Quantum Max Cut on a graph with 7 vertices and 13 edges

On 7 qubits, hᵢⱼ = (1 − SWAPᵢⱼ)/2 projects on a singlet. Bound the top eigenvalue λ of Σ hᵢⱼ over the 13 edges 1–2, 1–5, 2–3, 2–4, 2–5, 2–6, 2–7, 3–4, 3–5, 4–5, 5–6, 5–7, 6–7.

Bounds are rounded outwards (lower ones down, upper ones up). Percentages come from the printed bounds, and the share of λ that the matching achieves is rounded down.

Any state's score bounds λ from below. A maximum cut, {1,3,4,6,7} | {2,5}, misses 2–5, 3–4, 6–7, and scores 10/2 as a product state. Singlets on the matching 2–7, 3–4, 5–6 leave 1/4 on the other edges, and score 3 + 10/4 = 5.5.

From above, a star of d edges has Σh ≤ (d+1)/2, so the positive parts of 2⟨h⟩ − 1 form a fractional matching. Its dual, yᵢ + yⱼ ≥ 1 with y = 1/2 on every vertex, gives λ ≤ (13 + 3.5)/2 = 8.25.

Squares of Hermitian operators are nonnegative, and expand by h² = h and {hᵢⱼ, hᵢₖ} = (hᵢⱼ + hᵢₖ − hⱼₖ)/2. Images are under the 16 symmetries generated by (6 7), (3 4), (3 6)(4 7) and (2 5).
  (7 − 4(h₁₂ + h₂₅) − 2(h₂₃ + h₂₄ + h₂₆ + h₂₇))² ≤ 49 − 16(h₁₂ + h₂₅) − 10(h₂₃ + h₂₄ + h₂₆ + h₂₇) − 8h₁₅ − 2(h₃₄ + h₆₇) − 4(h₃₅ + h₄₅ + h₅₆ + h₅₇) (non-edges dropped), weight 3, 2 images
  (3 − 2(h₂₃ + h₂₄ + h₃₄))² = 9 − 6(h₂₃ + h₂₄ + h₃₄), weight 5, 4 images
The weighted sum is ≥ 0, with constant 2×3×49 + 4×5×9 = 474. Dropping non-edges, each coefficient of −h should reach 72:
  1–2, 1–5: 3×16 + 3×8 = 72
  8 edges like 2–3: 3×10 + 3×4 + 5×6 = 72
  2–5: 2×3×16 = 96
  3–4, 6–7: 2×3×2 + 2×5×6 = 72
So λ ≤ 474/72 < 6.5834.

Diagonalization certifies 5.99999 ≤ λ ≤ 6.00001. Measured from the lower end, the stars are 38% off and these squares 9.7%. At level k of a hierarchy, a semidefinite program finds the best sum of squares of degree-k polynomials in Paulis or swaps:
  Pauli level 1 (6 moments): λ ≤ 8.5001, 42% off
  swap level 1 (22 moments): λ ≤ 6.1375, 2.3% off
  Pauli level 2 (22 moments): λ ≤ 6.0852, 1.4% off
  swap level 2 (36 moments, 0.2 s): λ ≤ 6.00001, <0.001% off

Uncertified ⟨h⟩ at swap level 1 (in brackets, one of several top eigenstates, symmetrized), for one edge of each symmetry class: 0.66 (0.67) on 1–2, 0.50 (0.46) on 2–3, 0.02 (0.00) on 2–5, 0.42 (0.50) on 3–4.

Total spin 7/2 scores 0. For each lower total spin S, the top eigenvalue, and its bound from swap level 1 with ⟨hS²⟩ = S(S+1)⟨h⟩ imposed:
  S = 5/2, irrep [6,1], dimension 7 − 1 = 6: 3.5; bound 3.501
  S = 3/2, irrep [5,2], dimension 21 − 7 = 14: 6; bound 6.001
  S = 1/2, irrep [4,3], dimension 35 − 21 = 14: 6; bound 6.001
Only S = 1/2 and 3/2 have bounds reaching λ.

By the printed squares alone, the matching achieves 5.5/6.5834 ≥ 83.5% of λ.